Two-electron density-matrix bounds for HNNC with C–N2 at 1.7 Å, (7e, 7o)

The model geometry is planar Cs, with these bond lengths in Å: N1–N2 1.28; C–N2 1.19; N1–H 1.00. Angles: N1–N2–C 180°, H–N1–N2 112°. From there C–N2 is set to 1.7 Å, the pieces moving rigidly. H is the Coulomb Hamiltonian of 7 electrons in the 7 natural orbitals of a ²A″ CASSCF/def2-SVP solution, with 7 inner orbitals (6 a′, 1 a″) kept full. This finite model is defined by its integrals in double precision, and its lower bounds say nothing about the continuum.

Orbitals (Cs labels; main atomic weights):
1 (a′): σ(C–N2); C 2s 67%, N2 2p 21%
2 (a′): nonbonding; C 2p 28%, C 2s 27%, N2 2s 21%
3 (a′): in-plane π(C–N2); N2 2p 57%, C 2p 36%
4 (a″): mixed π; C 2p 78%, N1 2p 14%
5 (a′): in-plane π*(C–N2); C 2p 63%, N2 2p 32%
6 (a′): σ*(C–N2); C 2p 69%, N2 2s 16%
7 (a″): π*(N1–N2, C–N2); N2 2p 41%, N1 2p 32%

The determinant Φ with occupations |2221000⟩ and unpaired spins up lies at −146.8910 hartree. E is H's lowest doublet eigenvalue, in millihartree (mEh) from there, and −E will be called the correlation energy. How closely does each positivity condition bound E, and what does it forbid?

Energy bounds are rounded outwards (lower ones down, upper ones up). The gaps and percentages that follow come from the printed numbers, and are rounded down where marked ≥.

⟨H⟩ is linear in the one- and two-electron density matrices (the moments), so its minimum under conditions that every state obeys is a lower bound, here certified in interval arithmetic. The minimizing moments are called the optimum. With annihilators a, occupations n = a†a and their total N, ⟨B†B⟩ ≥ 0 for any linear combination B of monomials aa (D), a†a† (Q) or a†a (G). For aaa (T1) or a†aa (T2), the three-electron terms cancel in ⟨B†B + BB†⟩ ≥ 0. With S_z = S = 1/2, the sum rules are ⟨X(N↑ − 4)⟩ = ⟨X(N↓ − 3)⟩ = ⟨XS₊⟩ = 0 for X = 1 or a†a. They fix 6 ↑↑, 12 ↑↓ and 3 ↓↓ electron pairs, and 3, 12 and 6 hole pairs. The 923 distinct moments fill blocks of these sizes.
operators | A′ | A″
D, Q, ΔS_z = 0 | 29 | 20
D, Q, ΔS_z = ±1 | 11 | 10
G, ΔS_z = 0 | 58 | 40
G, ΔS_z = ±1 | 29 | 20
T1, ΔS_z = ±1/2 | 75 | 72
T1, ΔS_z = ±3/2 | 15 | 20
T2, ΔS_z = ±1/2 | 260 | 230
T2, ΔS_z = ±3/2 | 75 | 72

H couples Φ by V = 166 mEh to a function with occupations |2201200⟩ that lies Δ = 416 above it, so those two alone reach about Δ/2 − √(V² + Δ²/4) = −58. Full CI (380 ²A″ functions) gives a state Ψ with the leading weights |2221000⟩ 0.856, |2201200⟩ 0.058, |2210101⟩ 0.019, |2111110⟩ 0.016, |2211100⟩ 0.0086, |2120011⟩ 0.0064 and occupations 1.978, 1.940, 1.818, 0.974, 0.191, 0.056, 0.043. Ψ proves E ≤ −137.433 and is numerically exact, so a lower bound's gap to that is its own slack. Among cheaper upper bounds, CISD (83 functions) gives −122.0, CISDT (224 functions) gives −128.5 and CISDTQ (345 functions) gives −136.76, with excitations counted by orbital occupations.

In the ladder, Pauli caps each spin orbital at one electron. An eigenvalue is the least value of a condition's mean square over B with coefficients of norm 1, and the last column has those below −10⁻⁵ of the next two conditions, at each optimum.
conditions | E ≥ | gap | gap over −E | seconds | eigenvalues
D | −3731 | 3593.567 | 2615% | 0.7 | Q −2.5, G −8.8
D+Pauli | −2751 | 2613.567 | 1902% | 0.7 | Q −1.0, G −4.5
DQ | −1134 | 996.567 | 725% | 0.7 | G −1.7, T1 −0.49
DG | −182.8 | 45.367 | 33% | 1.0 | Q −0.080, T1 −0.080
DQG | −160.4 | 22.967 | 17% | 1.2 | T1 −0.019, T2 −0.030
DQG+T1 | −148.75 | 11.317 | 8.2% | 2.4 | T2 −0.011
DQG+T2 | −139.033 | 1.600 | 1.2% | 14 | T1 −0.00042
DQG+T1+T2 | −139.028 | 1.595 | 1.2% | 18 | –

D alone lets orbital 2 [nonbonding] hold 3.46 electrons, and Pauli closes 27% of the D gap.

The D+Pauli optimum violates Q, for example on orbitals 2 [nonbonding] and 3 [in-plane π(C–N2)]. For B = a†₂↑a†₃↑, B†B = (1−n₂↑)(1−n₃↑) = 1 − n₂↑ − n₃↑ + n₂↑n₃↑ has the mean 0.007 in Ψ, but −0.882 in that optimum. In all, Q closes 62% of the D+Pauli gap. Imposing this inequality alone gives E ≥ −2714, or 2.3% of the gain from Q. All of Q on these 2 orbitals gives E ≥ −2660, or 5.6% of that gain.

The DQ optimum violates G, for example on orbitals 1 [σ(C–N2)] and 2 [nonbonding]. Take B₁ = a†₂↑a₁↓ and B₂ = a†₁↑a₂↓.
rounded mean of | Ψ | DQ
B₁†B₁ = n₁↓(1−n₂↑) = n₁↓ − n₁↓n₂↑ | 0.026 | −0.067
B₂†B₂ = (1−n₁↑)n₂↓ = n₂↓ − n₁↑n₂↓ | 0.007 | −0.094
B₁†B₂ = a†₁↓a₂↑a†₁↑a₂↓ = −a†₁↑a†₁↓a₂↓a₂↑ | −0.007 | 0.377
The last column's −0.094 for B₂ is already impossible, and the cross term makes it worse. For B = B₁ − B₂, ⟨B†B⟩ = −0.067 − 0.094 − 2×0.377 = −0.915, against 0.047 in Ψ. In all, G closes 98% of the DQ gap. Imposing this 2×2 block alone gives E ≥ −1120, or 1.4% of the gain from G. All of G on these 2 orbitals gives E ≥ −1107, or 2.8% of that gain.

The DG optimum violates Q, for example on orbitals 2 [nonbonding], 3 [in-plane π(C–N2)] and 5 [in-plane π*(C–N2)]. Take B₁ = a†₅↑a†₅↓, B₂ = a†₃↑a†₃↓ and B₃ = a†₂↑a†₂↓.
rounded mean of | Ψ | DG
B₁†B₁ = (1−n₅↑)(1−n₅↓) = 1 − n₅↑ − n₅↓ + n₅↑n₅↓ | 0.880 | 0.844
B₂†B₂ = (1−n₃↑)(1−n₃↓) = 1 − n₃↑ − n₃↓ + n₃↑n₃↓ | 0.067 | 0.065
B₃†B₃ = (1−n₂↑)(1−n₂↓) = 1 − n₂↑ − n₂↓ + n₂↑n₂↓ | 0.013 | 0.021
B₁†B₂ = a₅↓a₅↑a†₃↑a†₃↓ = a†₃↑a†₃↓a₅↓a₅↑ | −0.233 | −0.245
B₁†B₃ = a₅↓a₅↑a†₂↑a†₂↓ = a†₂↑a†₂↓a₅↓a₅↑ | −0.049 | −0.104
B₂†B₃ = a₃↓a₃↑a†₂↑a†₂↓ = a†₂↑a†₂↓a₃↓a₃↑ | 0.015 | −0.008
For B = B₁ + 2B₂ + 2B₃, the last column gives ⟨B†B⟩ = 0.844 + 4×0.065 + 4×0.021 − 4×0.245 − 4×0.104 − 8×0.008 = −0.272, against 0.192 in Ψ. In all, Q closes 49% of the DG gap. Imposing this 3×3 block alone gives E ≥ −182.0, or 3.6% of the gain from Q. All of Q on these 3 orbitals gives E ≥ −182.0, or 3.6% of that gain.

The DQG optimum violates T1, for example on orbitals 1 [σ(C–N2)], 5 [in-plane π*(C–N2)] and 6 [σ*(C–N2)]. For B = a₆↑a₅↑a₁↓ (braces are anticommutators), {B†, B} = n₁↓n₅↑n₆↑ + (1−n₁↓)(1−n₅↑)(1−n₆↑) = 1 − n₁↓ − n₅↑ − n₆↑ + n₁↓n₅↑ + n₁↓n₆↑ + n₅↑n₆↑ has the mean 0.011 in Ψ, but −0.004 in that optimum. In all, T1 closes 51% of the DQG gap. Imposing this inequality alone gains next to nothing. All of T1 on these 3 orbitals gains next to nothing.

The DQG optimum violates T2, for example on orbitals 1 [σ(C–N2)], 2 [nonbonding], 4 [mixed π] and 7 [π*(N1–N2, C–N2)]. Take B₁ = a†₄↓a₂↓a₁↓ and B₂ = a†₁↑a₇↑a₁↓.
rounded mean of | Ψ | DQG
{B₁†, B₁} = n₁↓n₂↓(1−n₄↓) + (1−n₁↓)(1−n₂↓)n₄↓ = n₄↓ + n₁↓n₂↓ − n₁↓n₄↓ − n₂↓n₄↓ | 0.953 | 0.928
{B₂†, B₂} = (1−n₁↑)n₁↓n₇↑ + n₁↑(1−n₁↓)(1−n₇↑) | 0.006 | −0.001
{B₁†, B₂} = −[n₁↓ + (1−n₁↓)]a†₁↑a†₂↓a₇↑a₄↓ = −a†₁↑a†₂↓a₇↑a₄↓ | −0.034 | −0.055
The last column's −0.001 for B₂ is already impossible, and the cross term makes it worse. For B = B₁ + 10B₂, ⟨B†B + BB†⟩ = 0.928 − 100×0.001 − 20×0.055 = −0.272, against 0.873 in Ψ. In all, T2 closes 93% of the DQG gap. Imposing this 2×2 block alone gains next to nothing. All of T2 on these 4 orbitals gives E ≥ −159.3, or 5.1% of the gain from T2.

The DQG+T1 optimum violates T2, for example on orbitals 1 [σ(C–N2)], 2 [nonbonding], 3 [in-plane π(C–N2)], 5 [in-plane π*(C–N2)] and 6 [σ*(C–N2)]. Take B₁ = a†₆↑a₅↓a₁↓, B₂ = a†₂↑a₃↓a₁↓ and B₃ = a†₁↑a₃↓a₂↓, with {B₁†, B₃} = 0.
rounded mean of | Ψ | DQG+T1
{B₁†, B₁} = n₁↓n₅↓(1−n₆↑) + (1−n₁↓)(1−n₅↓)n₆↑ = n₆↑ + n₁↓n₅↓ − n₁↓n₆↑ − n₅↓n₆↑ | 0.0827 | 0.0906
{B₂†, B₂} = n₁↓(1−n₂↑)n₃↓ + (1−n₁↓)n₂↑(1−n₃↓) | 0.0175 | 0.0180
{B₃†, B₃} = (1−n₁↑)n₂↓n₃↓ + n₁↑(1−n₂↓)(1−n₃↓) | 0.0105 | 0.0066
{B₁†, B₂} = [n₁↓ + (1−n₁↓)]a†₂↑a†₅↓a₆↑a₃↓ = a†₂↑a†₅↓a₆↑a₃↓ | −0.0214 | −0.0244
{B₂†, B₃} = −[n₃↓ + (1−n₃↓)]a†₁↑a†₁↓a₂↓a₂↑ = −a†₁↑a†₁↓a₂↓a₂↑ | −0.0074 | −0.0100
For B = B₁ + 3B₂ + 4B₃, the last column gives ⟨B†B + BB†⟩ = 0.0906 + 9×0.0180 + 16×0.0066 − 6×0.0244 − 24×0.0100 = −0.0282, against 0.1022 in Ψ. In all, T2 closes 86% of the DQG+T1 gap. Imposing this 3×3 block alone gains next to nothing. All of T2 on these 5 orbitals gives E ≥ −147.09, or 17% of the gain from T2.

The optima's moments, here and above, are uncertified. In this selection, n with no arrow counts both spins, and S is an orbital's spin.
rounded mean of | Ψ | DQG+T1+T2 | DQG+T1 | DQG | DQ
n₁ | 1.978 | 1.976 | 1.971 | 1.953 | 1.346
n₂ | 1.940 | 1.936 | 1.926 | 1.911 | 1.141
n₃ | 1.818 | 1.813 | 1.785 | 1.764 | 1.055
n₄ | 0.974 | 0.971 | 0.975 | 0.992 | 1.043
n₅ | 0.191 | 0.196 | 0.213 | 0.229 | 0.899
n₆ | 0.056 | 0.058 | 0.066 | 0.069 | 0.613
n₇ | 0.043 | 0.050 | 0.064 | 0.082 | 0.902
a†₅↑a†₅↓a₃↓a₃↑ | −0.233 | −0.232 | −0.240 | −0.239 | −0.340
a†₆↑a†₆↓a₂↓a₂↑ | −0.081 | −0.084 | −0.094 | −0.089 | −0.250
a†₆↑a†₆↓a₁↓a₁↑ | −0.050 | −0.051 | −0.066 | −0.097 | −0.003
S₃·S₅ | −0.022 | −0.021 | −0.021 | −0.013 | 0.423
S₂·S₆ | −0.018 | −0.017 | −0.018 | −0.016 | 0.046

So −139.028 ≤ E ≤ −137.433. CISD provably holds at least 122.0/160.4 ≥ 76.0% of the correlation energy by DQG, and 122.0/139.028 ≥ 87.7% by DQG+T1+T2.